Order of two Bloch levels at k = (1/2, 0, 1/2) in a body-centred tetragonal lattice with space group I4/m

A particle in the infinite continuum has H = −∇² + V, with

V = 0.3 C₁ + 0.1 C₂
C₁ = cos x cos z + cos y cos z
C₂ = cos(2x + y) cos z + cos(x − 2y) cos z

The coordinates are the phases bᵢ·r of the conventional cell's reciprocal basis, so ∇² = ∂x² + ∂y² + 0.75∂z², with energies in units of ħ²b₁²/2m. Reciprocal vectors G = (h, j, l) have integer entries with h + j + l even, and |G|² = h² + j² + 0.75l².

At Bloch vector k = (1/2, 0, 1/2), sector A is odd under (x, y, z) → (−x, −y, −z). Sector B is even under (−x, −y, −z). Bound their lowest levels, E_A and E_B, and Δ = E_B − E_A.

Bounds are rounded outwards (lower ones down, upper ones up), and each term in a sum's upper bound is rounded up. Percentages, and bounds on Δ for this V, come from the printed numbers.

Term by term, V ≥ v = −(0.3×2 + 0.1×2) = −0.8.

Sector A has symmetrized waves of kinetic energy 0.4375, 1.4375, 1.4375, …, of which 16 are needed.

function | kinetic energy t | mean square
f₁ = sin(x/2 + z/2) | 0.4375 | 1/2
f₂ = sin(x/2 + y − z/2) | 1.4375 | 1/2
f₃ = sin(x/2 − y − z/2) | 1.4375 | 1/2
f₄ = sin(x/2 − 3z/2) | 1.9375 | 1/2
f₅ = sin(3x/2 − z/2) | 2.4375 | 1/2
f₆ = sin(x/2 + y + 3z/2) | 2.9375 | 1/2
f₇ = sin(x/2 − y + 3z/2) | 2.9375 | 1/2
f₈ = sin(3x/2 + y + z/2) | 3.4375 | 1/2
f₉ = sin(3x/2 + 3z/2) | 3.9375 | 1/2
f₁₀ = sin(x/2 − 2y + z/2) | 4.4375 | 1/2
f₁₁ = sin(3x/2 + y − 3z/2) | 4.9375 | 1/2
f₁₂ = sin(x/2 − 2y − 3z/2) | 5.9375 | 1/2
f₁₃ = sin(3x/2 − 2y − z/2) | 6.4375 | 1/2
f₁₄ = sin(5x/2 + y − z/2) | 7.4375 | 1/2
f₁₅ = sin(3x/2 − 2y + 3z/2) | 7.9375 | 1/2
f₁₆ = sin(5x/2 + y + 3z/2) | 8.9375 | 1/2

C₁f₁ = −(1/4) f₁ + (1/4) f₂ + (1/4) f₃ − (1/4) f₄ + (1/4) f₅ + (1/4) f₆ + (1/4) f₇ + (1/4) f₉
C₂f₁ = −(1/4) f₈ − (1/4) f₁₀ − (1/4) f₁₁ − (1/4) f₁₂ + (1/4) f₁₃ + (1/4) f₁₄ + (1/4) f₁₅ + (1/4) f₁₆
Vf₁ = −0.075 f₁ + 0.075 f₂ + 0.075 f₃ − 0.075 f₄ + 0.075 f₅ + 0.075 f₆ + 0.075 f₇ − 0.025 f₈ + 0.075 f₉ − 0.025 f₁₀ − 0.025 f₁₁ − 0.025 f₁₂ + 0.025 f₁₃ + 0.025 f₁₄ + 0.025 f₁₅ + 0.025 f₁₆

So f₁ has energy θ = 0.4375 − 0.075 = 0.3625, and squared couplings (after normalization) w₂ = 0.075² = 0.005625, w₃ = 0.075² = 0.005625, w₄ = 0.075² = 0.005625, w₅ = 0.075² = 0.005625, w₆ = 0.075² = 0.005625, w₇ = 0.075² = 0.005625, w₈ = 0.025² = 0.000625, w₉ = 0.075² = 0.005625, w₁₀ = 0.025² = 0.000625, w₁₁ = 0.025² = 0.000625, w₁₂ = 0.025² = 0.000625, w₁₃ = 0.025² = 0.000625, w₁₄ = 0.025² = 0.000625, w₁₅ = 0.025² = 0.000625 and w₁₆ = 0.025² = 0.000625. Orthogonal to f₁, H ≥ t + v ≥ 1.4375 − 0.8 = 0.6375. By the Schur complement, any E below 0.6375 with Σ w/(t + v − E) ≤ θ − E is a lower bound. At E = 0.307 the sum is 0.01125/0.3305 + 0.005625/0.8305 + 0.005625/1.3305 + 0.01125/1.8305 + 0.000625/2.3305 + 0.005625/2.8305 + 0.000625/3.3305 + 0.000625/3.8305 + 0.000625/4.8305 + 0.000625/5.3305 + 0.000625/6.3305 + 0.000625/6.8305 + 0.000625/7.8305 ≤ 0.0341 + 0.0068 + 0.0043 + 0.0062 + 0.0003 + 0.0020 + 0.0002 + 0.0002 + 0.0002 + 0.0002 + 0.0001 + 0.0001 + 0.0001 = 0.0548, and θ − E = 0.0555, so E_A ≥ 0.307. Temple's inequality, with variance Σw = 0.044375 and the second level at least 0.6375, gives 0.3625 − 0.044375/0.275 ≥ 0.201. V averages 0 in f₂, so f₁ + u f₂ has energy (0.3625 + 0.15 u + 1.4375 u²)/(1 + u²), and u = −0.069 gives E_A ≤ 0.358.

Sector B starts at t = 0.4375, 1.4375, 1.4375, …, of which 16 are needed.

function | t | mean square
g₁ = cos(x/2 + z/2) | 0.4375 | 1/2
g₂ = cos(x/2 + y − z/2) | 1.4375 | 1/2
g₃ = cos(x/2 − y − z/2) | 1.4375 | 1/2
g₄ = cos(x/2 − 3z/2) | 1.9375 | 1/2
g₅ = cos(3x/2 − z/2) | 2.4375 | 1/2
g₆ = cos(x/2 + y + 3z/2) | 2.9375 | 1/2
g₇ = cos(x/2 − y + 3z/2) | 2.9375 | 1/2
g₈ = cos(3x/2 + y + z/2) | 3.4375 | 1/2
g₉ = cos(3x/2 + 3z/2) | 3.9375 | 1/2
g₁₀ = cos(x/2 − 2y + z/2) | 4.4375 | 1/2
g₁₁ = cos(3x/2 + y − 3z/2) | 4.9375 | 1/2
g₁₂ = cos(x/2 − 2y − 3z/2) | 5.9375 | 1/2
g₁₃ = cos(3x/2 − 2y − z/2) | 6.4375 | 1/2
g₁₄ = cos(5x/2 + y − z/2) | 7.4375 | 1/2
g₁₅ = cos(3x/2 − 2y + 3z/2) | 7.9375 | 1/2
g₁₆ = cos(5x/2 + y + 3z/2) | 8.9375 | 1/2

C₁g₁ = (1/4) g₁ + (1/4) g₂ + (1/4) g₃ + (1/4) g₄ + (1/4) g₅ + (1/4) g₆ + (1/4) g₇ + (1/4) g₉
C₂g₁ = (1/4) g₈ + (1/4) g₁₀ + (1/4) g₁₁ + (1/4) g₁₂ + (1/4) g₁₃ + (1/4) g₁₄ + (1/4) g₁₅ + (1/4) g₁₆
Vg₁ = 0.075 g₁ + 0.075 g₂ + 0.075 g₃ + 0.075 g₄ + 0.075 g₅ + 0.075 g₆ + 0.075 g₇ + 0.025 g₈ + 0.075 g₉ + 0.025 g₁₀ + 0.025 g₁₁ + 0.025 g₁₂ + 0.025 g₁₃ + 0.025 g₁₄ + 0.025 g₁₅ + 0.025 g₁₆

Here θ = 0.4375 + 0.075 = 0.5125, and w₂ = 0.075² = 0.005625, w₃ = 0.075² = 0.005625, w₄ = 0.075² = 0.005625, w₅ = 0.075² = 0.005625, w₆ = 0.075² = 0.005625, w₇ = 0.075² = 0.005625, w₈ = 0.025² = 0.000625, w₉ = 0.075² = 0.005625, w₁₀ = 0.025² = 0.000625, w₁₁ = 0.025² = 0.000625, w₁₂ = 0.025² = 0.000625, w₁₃ = 0.025² = 0.000625, w₁₄ = 0.025² = 0.000625, w₁₅ = 0.025² = 0.000625 and w₁₆ = 0.025² = 0.000625. E must stay below 1.4375 − 0.8 = 0.6375. At E = 0.434 the sum is 0.01125/0.2035 + 0.005625/0.7035 + 0.005625/1.2035 + 0.01125/1.7035 + 0.000625/2.2035 + 0.005625/2.7035 + 0.000625/3.2035 + 0.000625/3.7035 + 0.000625/4.7035 + 0.000625/5.2035 + 0.000625/6.2035 + 0.000625/6.7035 + 0.000625/7.7035 ≤ 0.0553 + 0.0080 + 0.0047 + 0.0067 + 0.0003 + 0.0021 + 0.0002 + 0.0002 + 0.0002 + 0.0002 + 0.0002 + 0.0001 + 0.0001 = 0.0783, and θ − E = 0.0785, so E_B ≥ 0.434. Temple's inequality, with variance Σw = 0.044375, gives 0.5125 − 0.044375/0.125 ≥ 0.157. V averages 0 in g₂, so g₁ + u g₂ has energy (0.5125 + 0.15 u + 1.4375 u²)/(1 + u²), and u = −0.081 gives E_B ≤ 0.507.

So far 0.076 ≤ Δ ≤ 0.2, which already puts A lower. Now let P project on a sector's n functions of least kinetic energy, listed above or not. Ritz's upper bound ignores the rest. Schur's lower bound keeps the couplings to them, but lowers V to −0.8 among them. Aronszajn's lowers W = V + 0.8 ≥ 0 to WP(PWP)⁻¹PW, and also bounds the second level, which Temple's inequality needs.

sector | n | Ritz (upper) | Schur | Aronszajn | Temple | (upper − best lower)/splitting | time
A | 1 | 0.363 | 0.308 | 0.311 | 0.201 | 34% | 5 ms
A | 3 | 0.352 | 0.326 | 0.327 | 0.301 | 16% | 4 ms
A | 7 | 0.3384 | 0.3341 | 0.3342 | 0.3242 | 2.7% | 5 ms
A | 19 | 0.33532 | 0.33482 | 0.33482 | 0.33212 | 0.32% | 7 ms
A | 46 | 0.3348760 | 0.3348719 | 0.3348720 | 0.3348308 | 0.0026% | 13 ms
A | 105 | 0.33487223 | 0.33487221 | 0.33487221 | 0.33487193 | 1.3×10⁻⁵% | 38 ms
B | 1 | 0.513 | 0.434 | 0.439 | 0.157 | 48% | 4 ms
B | 3 | 0.502 | 0.481 | 0.482 | 0.456 | 13% | 4 ms
B | 7 | 0.4924 | 0.4894 | 0.4894 | 0.4815 | 1.9% | 5 ms
B | 19 | 0.49043 | 0.49002 | 0.49003 | 0.48755 | 0.26% | 10 ms
B | 46 | 0.4900740 | 0.4900714 | 0.4900715 | 0.4900421 | 0.0016% | 25 ms

Hence 0.15519927 ≤ Δ ≤ 0.15520179, and A is lower. Among all the levels at this k (uncertified), E_A is band 1 and E_B is band 2.

First-order perturbation theory gives Δ = 0.15. Second order gives 0.3625 − 0.01125/1 − 0.005625/1.5 − 0.005625/2 − 0.01125/2.5 − 0.000625/3 − 0.005625/3.5 − 0.000625/4 − 0.000625/4.5 − 0.000625/5.5 − 0.000625/6 − 0.000625/7 − 0.000625/7.5 − 0.000625/8.5 ≈ 0.3376 for A, which is provably too high, by about 1.8% of |Δ|. For B it gives 0.5125 − 0.01125/1 − 0.005625/1.5 − 0.005625/2 − 0.01125/2.5 − 0.000625/3 − 0.005625/3.5 − 0.000625/4 − 0.000625/4.5 − 0.000625/5.5 − 0.000625/6 − 0.000625/7 − 0.000625/7.5 − 0.000625/8.5 ≈ 0.4876, which is provably too low, by about 1.6% of |Δ|.

With λV in place of V, second order predicts Δ ≈ 0.15 λ.

λ | predicted | certified Δ
−1 | −0.150 | [−0.156, −0.155]
0.25 | 0.0375 | [0.0375, 0.0376]
0.5 | 0.0750 | [0.0756, 0.0757]
1 | 0.150 | [0.155, 0.156]
2 | 0.300 | [0.338, 0.339]
4 | 0.600 | [0.833, 0.834]